Four bosons on a ring with a barrier

Four bosons (ħ = m = 1) move in the continuum on a ring of circumference 12, with −6 ≤ x ≤ 6, in the potential v(x) = 0.5χ[−0.5, 0.5], where χ is 1 on its interval and 0 elsewhere. They have the softened dipolar repulsion w(r) = 0.5/(r² + 0.5625)^(3/2) along the chord r = (12/π)|sin(πΔx/12)|. E is the lowest level without flux. What does a flux Φ of half a quantum do?

Bounds, including those on w and one-particle levels, are rounded outwards (lower ones down, upper ones up). Gaps come from the printed numbers.

The lowest one-particle levels are:
Φ | orbital | free wavenumber | energy to first order in v | certified at least
0 | 1 | 0 | 0 + 0.042 | 0.021
0 | 2, 3 | ±(1/6)π | 0.137 + 0.042 ± 0.040 | 0.138, 0.208
0 | 4, 5 | ±(1/3)π | 0.548 + 0.042 ± 0.034 | 0.554, 0.628
½ | 1, 2 | ±(1/12)π | 0.034 + 0.042 ± 0.041 | 0.034, 0.088
Dropping w gives E ≥ 4 × 0.021 = 0.084, and w ≥ w(12/π) ≥ 0.008 for each of six pairs raises that to 0.132.

A preliminary trial state gives E ≤ 0.74. Bazley's inequality w ≥ P[P(w + c)⁻¹P]⁻¹P − c holds for any projection P and shift c > 0. If P keeps the orbital products with energy under the cutoff 0.74 + 6c, all others stay at or above 0.74, and a finite matrix gives the bound. Projected singly, the pairs in the orbitals (1,1,1,1), even or odd under exchange, would trade means for harmonic means:
pair | number | ⟨w⟩ | 1/⟨1/(w + 0.1)⟩ − 0.1
(1,1) even | 6 | 0.180 | 0.058
First order is about 0.084 + 6 × 0.180 ≈ 1.164. The cutoff 1.34 keeps 41 states and gives 0.596. The best trial state's main configurations in the first eight orbitals have these uncertified weights.
orbitals | energy | in that matrix's lowest state | in the best trial state
(1,1,1,1) | 4 × 0.021 = 0.084 | 0.6428 | 0.5703
(1,1,1,3) | 3 × 0.021 + 0.208 = 0.271 | 0.1600 | 0.1765
(1,1,2,2) | 2 × 0.021 + 2 × 0.138 = 0.318 | 0.1187 | 0.1122
(1,2,3,4) | 0.021 + 0.138 + 0.208 + 0.554 = 0.921 | 0.0119 | 0.0214
(1,3,3,3) | 0.021 + 3 × 0.208 = 0.645 | 0.0109 | 0.0211
(1,1,3,3) | 2 × 0.021 + 2 × 0.208 = 0.458 | 0.0232 | 0.0209
(1,1,4,4) | 2 × 0.021 + 2 × 0.554 = 1.150 | 0.0075 | 0.0143
all others | – | 0.0250 | 0.0633

Rayleigh–Ritz gives upper bounds, and gaps are relative to w's effect, 0.632.
c | cutoff | states | lower | upper | gap | time
0.1 | 1.34 | 41 | 0.59 | 0.76 | 27% | 90 ms
0.3 | 2.54 | 128 | 0.668 | 0.729 | 9.7% | 0.16 s
0.7 | 4.94 | 432 | 0.705 | 0.718 | 2.1% | 0.33 s
1.5 | 9.74 | 1501 | 0.7137 | 0.7163 | 0.41% | 2.5 s
So 0.7137 ≤ E ≤ 0.7163. The trial state has ⟨Σw⟩ ≈ 0.446 and largest natural occupations 3.328, 0.328, 0.226, 0.060.

The same method encloses the other state.
state | bound without w | main orbitals and weight | lower | upper | minus E
lowest level at Φ = ½ | 0.136 | (1,1,2,2), 36% | 0.8210 | 0.8236 | [0.1047, 0.1099]
The flux raises the ground state by between 0.1047 and 0.1099.

Other repulsions give:
w | ground state at Φ = 0 | at Φ = ½ | shift
0.05/(r² + 0.5625)^(3/2) | [0.18188, 0.18226] | [0.25542, 0.25582] | [0.07316, 0.07394]
0.125/(r² + 0.5625)^(3/2) | [0.2994, 0.3011] | [0.3889, 0.3930] | [0.0878, 0.0936]
0.25/(r² + 0.5625)^(3/2) | [0.4565, 0.4631] | [0.5591, 0.5665] | [0.0960, 0.1100]
0.75/(r² + 0.5625)^(3/2) | [0.905, 0.920] | [1.011, 1.026] | [0.091, 0.121]